Free energy of the spin-½ XY antiferromagnet on the medial bow-tie lattice at T = 4

The infinite medial bow-tie lattice has sites A to E in each cell (x,y). The bonds are A–B, A–C, A–D(0,−1), A–E(0,−1), B–C, B–C(−1,0), B–D, C–E, D–E, D–E(−1,0) and their translates, where a bare letter means cell 0. Each site has Pauli matrices X, Y, Z, and H is the sum of XᵢXⱼ + YᵢYⱼ over bonds. Bound f = −T ln tr e^(−H/T) per site.

Bounds are rounded outwards (lower ones down, upper ones up). Gaps and their scale Δ come from the printed numbers, and Δ is rounded up.

Cover the lattice with copies of a tile of N sites. The product of their Gibbs states gives Nf ≤ −T ln tr e^(−H_tile/T) + ⟨cut bonds⟩ (Gibbs–Bogoliubov). For a lower bound, put bonds related by H's symmetries in one class, and divide each coupling in the tile by the share of its class that the tiles keep. H is then the mean of that tiling's symmetric images, and as f is concave in H, Nf is at least the scaled tile's free energy.

The tile 1 = A, 2 = B, 3 = C, 4 = D, 5 = E has these levels, with Sᶻ = ΣZᵢ/2.
Sᶻ = ±1/2: −5.888, −4.962, −2.378, −1.378, −0.413, 0, 1.710, 2.340, 3.432, 7.537
Sᶻ = ±3/2: on ↑↑↑↑↓, ↑↑↑↓↑, ↑↑↓↑↑, ↑↓↑↑↑, ↓↑↑↑↑, [0, 2, 2, 0, 0; 2, 0, 0, 2, 0; 2, 0, 0, 2, 2; 0, 2, 2, 0, 2; 0, 0, 2, 2, 0] gives −4, −2.340, 0, 1.378, 4.962
Sᶻ = ±5/2: 0
With them unrounded, the trace is 2e^(1.47) + 2e^(1.24) + 2e^(1) + 2e^(0.59) + 2e^(0.59) + … ≈ 44.89, and the cut bonds average zero, so f ≤ −3.0433. It lacks a class of bond, and so gives no lower bound.

These are the bounds from the most compact tiles found, with times that leave out that search.
N | bonds kept | f ≥ | f ≤ | time
5 | 6 of 10 | – | −3.0433 | 0.01 s
10 | 14 of 20 | −3.4330 | −3.0912 | 0.1 s

Now order the sites by y, then x, then letter. Give each a shield, a few earlier sites, and let h be its bonds to earlier sites. By strong subadditivity, f is at least the mean over sites of ⟨h⟩ − T[S(site and shield) − S(shield)]. Each term alone is at least −T ln λmax(R), where R is e^(−h/T) traced over the site.
A has the earlier neighbours E(0,−1), D(0,−1), and R has eigenvalues 2.000, 2.261 (×2), 2.521. Its shield then grows by C(−1,0), E(−1,0), D(1,−1).
B has the earlier neighbours A, C(−1,0), and R has eigenvalues 2.000, 2.261 (×2), 2.521. Its shield then grows by E(−1,0), D(1,−1), E(1,−1).
C has the earlier neighbours B, A, and R has eigenvalues 2.000, 2.261 (×2), 2.521. Its shield then grows by D(1,−1), E(1,−1), E(−1,0).
D has the earlier neighbours B, E(−1,0), and R has eigenvalues 2.000, 2.261 (×2), 2.521. Its shield then grows by C, D(−1,0), D(1,−1).
E has the earlier neighbours D, C, and R has eigenvalues 2.000, 2.261 (×2), 2.521. Its shield then grows by D(1,−1), E(1,−1), D(−1,0).
So −(4/5) ln(2.521 × 2.521 × 2.521 × 2.521 × 2.521) gives f ≥ −3.70. The Markov entropy decomposition instead minimizes that mean over density matrices that agree wherever their images under H's symmetries overlap, with shields grown to k sites. Its gap to the best tiling's f ≤ −3.0912 is given relative to Δ = 0.448, the most that the best lower bound lets f lie below −T ln 2.
k | unknown averages | f ≥ | gap/Δ | time
2 | 14 | −3.2921 | 45% | 0.2 s
3 | 70 | −3.2295 | 31% | 0.2 s
4 | 291 | −3.2232 | 29% | 0.5 s
5 | 1212 | −3.2197 | 29% | 4 s

These are some uncertified averages in the density matrices that attain those bounds, with a dash where none of them holds the sites.
average | k = 2 | k = 3 | k = 5
⟨XX⟩ on A, B | −0.186 | −0.182 | −0.180
⟨XX⟩ on B, C | −0.229 | −0.193 | −0.187
⟨XX⟩ on B, C(−1,0) | −0.286 | −0.259 | −0.247
⟨XX⟩ on B, D | −0.287 | −0.266 | −0.255
⟨XX⟩ on A, C(−1,0) | 0.444 | 0.079 | 0.046
⟨XX⟩ on E(0,−1), C(−1,0) | – | −0.186 | −0.014
⟨XX⟩ on D(0,−1), C(−1,0) | – | 0.019 | −0.014
⟨XX⟩ on B, E(−1,0) | 0.577 | 0.175 | 0.109
⟨XX⟩ on A, E(−1,0) | – | −0.450 | −0.020

With translations as the only lattice symmetry, k = 3 gives −3.2319. For comparison, the high-temperature series −T ln 2 − 2T⁻¹ + (4/5)T⁻² + (23/15)T⁻³ is no bound. It is set beside the bounds on f here.
T | k = 3 ≥ | tiles ≤ | series
16 | −11.213 | −11.176 | −11.212
8 | −5.785 | −5.712 | −5.780
4 | −3.230 | −3.091 | −3.199
2 | −2.194 | −1.948 | −1.995
1 | −1.913 | −1.537 | −0.360